A sum of squares for a multi-spin Ising model in a transverse field on a strip of six triangles

Each site has a spin ½ with Pauli matrices X, Y, Z, and a string is a product of these. Enclose the lowest eigenvalue E₀ of
  (a) H = 2Z₁Z₂Z₃ + 2Z₂Z₃Z₄ + 2Z₃Z₄Z₅ + 2Z₄Z₅Z₆ + 2Z₆Z₇Z₈ + 2Z₅Z₆Z₇ − X₁ − X₂ − X₃ − X₄ − X₅ − X₆ − X₇ − X₈
  (b) H = 2Z₁Z₂Z₃ + 2Z₂Z₃Z₄ + 2Z₃Z₄Z₅ + 2Z₄Z₅Z₆ + 2Z₆Z₇Z₈ + 2Z₅Z₆Z₇ − 2X₁ − 5X₂ − 2X₃ − 2X₄ − 2X₅ − 2X₆ − 5X₇ − 2X₈

Bounds are rounded outwards (lower ones down, upper ones up). Unless stated otherwise, percentages come from the rounded numbers as printed.

(a) Giving each term its own lowest eigenvalue, E₀ ≥ −20. The aim is to write the energy as a constant plus squares A†A, whose means cannot be negative. H is unchanged by the site permutation (1 8)(2 7)(3 6)(4 5). Average the ground state over the group that this generates, and write ≃ between operators that then have equal means. Then H ≃ 4Z₁Z₂Z₃ + 4Z₂Z₃Z₄ + 4Z₃Z₄Z₅ − 2X₁ − 2X₂ − 2X₃ − 2X₄. In A†A, two strings with real coefficients leave a cross term only if they commute, and a relative factor i reverses that. Take
  A₁ = 3Y₁Z₂Z₃ − 4Z₁Y₂Z₃ + 3Y₂Z₃Z₄ − 2iZ₁Z₄
    A₁†A₁ = 38 − 24X₁X₂ + 12X₁Z₂Z₃Z₄ − 24Z₁Z₄
  A₂ = 4Z₃Z₄Z₅ − Z₄Z₅Z₆ − 2iY₃Z₄Z₅ + 2Z₂Z₅
    A₂†A₂ = 25 − 8Z₃Z₆ − 16X₃ + 16Z₂Z₃Z₄ − 4Z₂Z₄Z₆
  A₃ = 9 + 4Z₂Z₃Z₄ + 8Z₄Z₅Z₆ − 8X₄ + 4iZ₃Y₄Z₅ − 2iY₅Z₆Z₇ + 4Z₃Z₆
    A₃†A₃ = 261 + 72Z₂Z₃Z₄ + 144Z₄Z₅Z₆ − 144X₄ + 72Z₃Z₆ + 64Z₂Z₃Z₅Z₆ + 32Z₂X₄Z₅ + 32Z₂Z₄Z₆ − 32Z₄X₅Z₇ + 128Z₃Z₄Z₅ ≃ 261 + 72Z₂Z₃Z₄ + 272Z₃Z₄Z₅ − 144X₄ + 72Z₃Z₆ + 64Z₂Z₃Z₅Z₆ + 32Z₂Z₄Z₆
  A₄ = 6 + 4Z₁Z₂Z₃ + Z₂Z₃Z₄ − 2X₁ − 2X₂
    A₄² = 61 + 48Z₁Z₂Z₃ + 12Z₂Z₃Z₄ − 24X₁ − 24X₂ + 8Z₁Z₄ − 4X₁Z₂Z₃Z₄ + 8X₁X₂
Let W = 2A₁†A₁ + 9A₂†A₂ + A₃†A₃ + 6A₄², and compare it with the energy term by term:
operator | coefficient in W | in 72H
Z₁Z₂Z₃ | 6·48 = 288 | 288
Z₂Z₃Z₄ | 9·16 + 72 + 6·12 = 288 | 288
Z₃Z₄Z₅ | 272 | 288
X₁ | 6·(−24) = −144 | −144
X₂ | 6·(−24) = −144 | −144
X₃ | 9·(−16) = −144 | −144
X₄ | −144 | −144
X₁X₂ | 2·(−24) + 6·8 = 0 | 0
X₁Z₂Z₃Z₄ | 2·12 + 6·(−4) = 0 | 0
Z₁Z₄ | 2·(−24) + 6·8 = 0 | 0
Z₃Z₆ | 9·(−8) + 72 = 0 | 0
Z₂Z₄Z₆ | 9·(−4) + 32 = −4 | 0
Z₂Z₃Z₅Z₆ | 64 | 0
1 | 2·38 + 9·25 + 261 + 6·61 = 928 | 0
So 72H ≃ W − 928 + 16Z₃Z₄Z₅ + 4Z₂Z₄Z₆ − 64Z₂Z₃Z₅Z₆. As ⟨W⟩ ≥ 0 and no string's mean exceeds 1 in size, E₀ ≥ (−928 − 16 − 4 − 64)/72 = −253/18 ≥ −14.0556.

For an upper bound, take these blocks side by side (unnormalized, with Z = 1 on ↑):
  4|↑⟩ + |↓⟩ on site 1, with ⟨X₁⟩ = 8/17, ⟨Z₁⟩ = 15/17
  |↑↑⟩ + 7|↑↓⟩ + |↓↓⟩ on sites 2 and 3, with ⟨X₂⟩ = ⟨X₃⟩ = 14/51, ⟨Z₃⟩ = −49/51, ⟨Z₂Z₃⟩ = −47/51
  7|↑↑⟩ + |↑↓⟩ + |↓↑⟩ on sites 4 and 5, with ⟨X₄⟩ = ⟨X₅⟩ = 14/51, ⟨Z₄⟩ = ⟨Z₅⟩ = 49/51, ⟨Z₄Z₅⟩ = 47/51
  |↑↑⟩ + 7|↓↑⟩ + |↓↓⟩ on sites 6 and 7, with ⟨X₆⟩ = ⟨X₇⟩ = 14/51, ⟨Z₆⟩ = −49/51, ⟨Z₆Z₇⟩ = −47/51
  4|↑⟩ + |↓⟩ on site 8, with ⟨X₈⟩ = 8/17, ⟨Z₈⟩ = 15/17
A term's mean is the product of its parts' means in the blocks. This gives ⟨H⟩ = 2·(15/17)·(−47/51) + 2·(−47/51)·(49/51) + 2·(−49/51)·(47/51) + 2·(47/51)·(−49/51) + 2·(−47/51)·(15/17) + 2·(49/51)·(−47/51) − 8/17 − 14/51 − 14/51 − 14/51 − 14/51 − 14/51 − 14/51 − 8/17 ≤ −12.9242.

Hence −14.0556 ≤ E₀ ≤ −12.9242, a gap of 8.8% of the trial energy's depth below the spectrum's mean (at 0). Numerically (uncertified) E₀ ≈ −13.1971, so the lower bound has 76% of the slack. Of the unrounded lower bound's slack in the ground state, in shares rounded to add up, the squares in turn hold 19%, 41%, 11%, 11%, and the leftover terms 18%.

(b) Term by term, E₀ ≥ −34. Average as before. Then H ≃ 4Z₁Z₂Z₃ + 4Z₂Z₃Z₄ + 4Z₃Z₄Z₅ − 4X₁ − 10X₂ − 4X₃ − 4X₄. Take
  A₁ = 9 + 2Z₁Z₂Z₃ + 3Z₂Z₃Z₄ − 8X₂
    A₁² = 158 + 36Z₁Z₂Z₃ + 54Z₂Z₃Z₄ − 144X₂ + 12Z₁Z₄
  A₂ = 8 − 5X₁ − 4X₄ − Z₁Z₄ − Z₁Z₂Z₄Z₅
    A₂² = 107 − 80X₁ − 64X₄ − 16Z₁Z₄ − 16Z₁Z₂Z₄Z₅ + 40X₁X₄ + 2Z₂Z₅
  A₃ = 8 + 2Z₁Z₂Z₃ + 4Z₃Z₄Z₅ − 5X₃ − 2iZ₃Z₄Y₅
    A₃†A₃ = 113 + 32Z₁Z₂Z₃ + 64Z₃Z₄Z₅ − 80X₃ + 16Z₁Z₂Z₄Z₅ − 16X₅ + 20Y₃Z₄Y₅ ≃ 113 + 32Z₁Z₂Z₃ + 64Z₃Z₄Z₅ − 80X₃ + 16Z₁Z₂Z₄Z₅ − 16X₄ + 20Y₃Z₄Y₅
  A₄ = 6X₅ − 5X₈ − 2iY₃Z₄Z₅ − 2iZ₄Y₅Z₆ − iY₅Z₆Z₇
    A₄†A₄ = 70 − 60X₅X₈ − 24Y₃Z₄Y₅ + 24Z₄Z₅Z₆ + 12Z₅Z₆Z₇ + 4Z₄Z₇ ≃ 70 − 60X₁X₄ − 24Y₃Z₄Y₅ + 24Z₃Z₄Z₅ + 12Z₂Z₃Z₄ + 4Z₂Z₅
Let W = 4A₁² + 3A₂² + 3A₃†A₃ + 2A₄†A₄:
operator | in W | in 60H
Z₁Z₂Z₃ | 4·36 + 3·32 = 240 | 240
Z₂Z₃Z₄ | 4·54 + 2·12 = 240 | 240
Z₃Z₄Z₅ | 3·64 + 2·24 = 240 | 240
X₁ | 3·(−80) = −240 | −240
X₂ | 4·(−144) = −576 | −600
X₃ | 3·(−80) = −240 | −240
X₄ | 3·(−64) + 3·(−16) = −240 | −240
Z₁Z₄ | 4·12 + 3·(−16) = 0 | 0
Z₁Z₂Z₄Z₅ | 3·(−16) + 3·16 = 0 | 0
X₁X₄ | 3·40 + 2·(−60) = 0 | 0
Z₂Z₅ | 3·2 + 2·4 = 14 | 0
Y₃Z₄Y₅ | 3·20 + 2·(−24) = 12 | 0
1 | 4·158 + 3·107 + 3·113 + 2·70 = 1432 | 0
So 60H ≃ W − 1432 − 24X₂ − 14Z₂Z₅ − 12Y₃Z₄Y₅. Thus E₀ ≥ (−1432 − 24 − 14 − 12)/60 = −247/10 = −24.7.

For an upper bound, start from the state with X₁ = X₂ = X₃ = X₄ = X₅ = X₆ = X₇ = X₈ = 1. With c = cos θ and s = sin θ, U = exp(iθG/2) has U†PU = cP + i·sPG if P anticommutes with G. Apply U in turn for
  G = Z₄Z₅Y₆, c₁ = 24/25, s₁ = −7/25
  G = Y₃Z₄Z₅, c₂ = 24/25, s₂ = −7/25
  G = Z₅Z₆Y₇, c₃ = 24/25, s₃ = −7/25
  G = Z₆Z₇Y₈, c₄ = 24/25, s₄ = −7/25
Only products of the fixed strings have nonzero means in the starting state, so ⟨Z₁Z₂Z₃⟩ = ⟨Z₂Z₃Z₄⟩ = 0, ⟨Z₃Z₄Z₅⟩ = s₂ = −7/25, ⟨Z₄Z₅Z₆⟩ = s₁ = −7/25, ⟨Z₆Z₇Z₈⟩ = s₄ = −7/25, ⟨Z₅Z₆Z₇⟩ = s₃ = −7/25, ⟨X₁⟩ = ⟨X₂⟩ = 1, ⟨X₃⟩ = c₂ = 24/25, ⟨X₄⟩ = c₁c₂ = 576/625, ⟨X₅⟩ = c₁c₂c₃ = 13824/15625, ⟨X₆⟩ = c₁c₃c₄ = 13824/15625, ⟨X₇⟩ = c₃c₄ = 576/625, ⟨X₈⟩ = c₄ = 24/25. This gives ⟨H⟩ = 2·(−7/25) + 2·(−7/25) + 2·(−7/25) + 2·(−7/25) − 2 − 5 − 2·(24/25) − 2·(576/625) − 2·(13824/15625) − 2·(13824/15625) − 5·(576/625) − 2·(24/25) ≤ −23.0701.

Hence −24.7 ≤ E₀ ≤ −23.0701, a gap of 7.1% of the trial energy's depth below the spectrum's mean (at 0). Numerically E₀ ≈ −23.6461, so the lower bound has 65% of the slack. The squares hold 10%, 23%, 24%, 8%, and the leftover terms 35%.